Two bosons on a ring with two barriers

Two bosons (ħ = m = 1) move in the continuum on a ring of circumference 16, with −8 ≤ x ≤ 8, in the potential v(x) = 0.5χ[−4.25, −3.75] + 2χ[3.75, 4.25], where χ is 1 on its interval and 0 elsewhere. They have the Rydberg-dressed repulsion w(r) = 2/[1 + r⁶] along the chord r = (16/π)|sin(πΔx/16)|. E is the lowest level without flux. What does a flux Φ of half a quantum do?

Bounds, including those on one-particle levels, are rounded outwards (lower ones down, upper ones up). Tabulated gaps come from the printed numbers.

The lowest one-particle levels are:
Φ | orbital | free wavenumber | energy to first order in v | certified at least
0 | 1 | 0 | 0 + 0.0781 | 0.0353
0 | 2, 3 | ±(1/8)π | 0.0771 + 0.0781 ± 0.0776 | 0.0775, 0.1706
0 | 4, 5 | ±(1/4)π | 0.3084 + 0.0781 ± 0.0761 | 0.3102, 0.4338
½ | 1, 2 | ±(1/16)π | 0.0193 + 0.0781 ± 0.0468 | 0.0416, 0.0636
Dropping w gives E ≥ 2 × 0.0353 = 0.0706.

A preliminary trial state gives E ≤ 0.11. Bazley's inequality w ≥ P[P(w + c)⁻¹P]⁻¹P − c holds for any projection P and shift c > 0. If P keeps the orbital products with energy under the cutoff 0.11 + c, all others stay at or above 0.11, and a finite matrix gives the bound. For the orbitals (1,1) alone, ⟨w⟩ ≈ 0.311 would become 1/14.40 − 0.05 ≈ 0.019 at c = 0.05. The cutoff 0.16 keeps (1,1), (1,2) and (2,2), where 1/(w + 0.05) ≈ [[14.404, 0, −5.068], [0, 9.420, 0], [−5.068, 0, 13.695]]. From unrounded entries and orbital energies, H becomes [[0.101, 0, 0.030], [0, 0.169, 0], [0.030, 0, 0.189]], which gives 0.091. The best trial state's main configurations in the first eight orbitals have these uncertified weights.
orbitals | energy | in that matrix's lowest state | in the best trial state
(1,1) | 2 × 0.0353 = 0.0706 | 0.9159 | 0.6722
(2,2) | 2 × 0.0775 = 0.1550 | 0.0841 | 0.2913
(1,3) | 0.0353 + 0.1706 = 0.2059 | left out | 0.0190
(3,3) | 2 × 0.1706 = 0.3412 | left out | 0.0130
(4,4) | 2 × 0.3102 = 0.6204 | left out | 0.0017
(2,4) | 0.0775 + 0.3102 = 0.3877 | left out | 0.0012
(5,5) | 2 × 0.4338 = 0.8676 | left out | 0.0008
all others | – | under 0.0005 | 0.0008

Rayleigh–Ritz gives upper bounds, and gaps are relative to w's effect, 0.0382.
c | cutoff | states | lower | upper | gap | time
0.05 | 0.16 | 3 | 0.091 | 0.142 | 134% | 20 ms
0.3 | 0.41 | 8 | 0.1055 | 0.1117 | 16% | 20 ms
1 | 1.11 | 22 | 0.10838 | 0.10934 | 2.5% | 20 ms
3 | 3.11 | 66 | 0.108740 | 0.108832 | 0.24% | 30 ms
10 | 10.11 | 212 | 0.108781 | 0.108814 | 0.086% | 60 ms
30 | 30.11 | 620 | 0.108787 | 0.108801 | 0.037% | 0.35 s
So 0.108787 ≤ E ≤ 0.108801. Even without w, the enclosures of the orbital energies would leave a gap of 1.4×10⁻⁵. The trial state has ⟨w⟩ ≈ 0.00464 and largest natural occupations 1.378, 0.585, 0.032, 0.003.

The same method encloses the other state.
state | bound without w | main orbitals and weight | lower | upper | minus E
lowest level at Φ = ½ | 0.0832 | (1,1), 56% | 0.1158348 | 0.1158433 | [0.0070338, 0.0070563]
The flux raises the ground state by between 0.0070338 and 0.0070563.

Other repulsions give:
w | ground state at Φ = 0 | at Φ = ½ | shift
0.2/[1 + r⁶] | [0.08995, 0.08997] | [0.10160, 0.10162] | [0.01163, 0.01167]
0.5/[1 + r⁶] | [0.09960, 0.09963] | [0.10882, 0.10884] | [0.00919, 0.00924]
1/[1 + r⁶] | [0.10501, 0.10503] | [0.11284, 0.11286] | [0.00781, 0.00785]
3/[1 + r⁶] | [0.11055, 0.11058] | [0.11731, 0.11733] | [0.00673, 0.00678]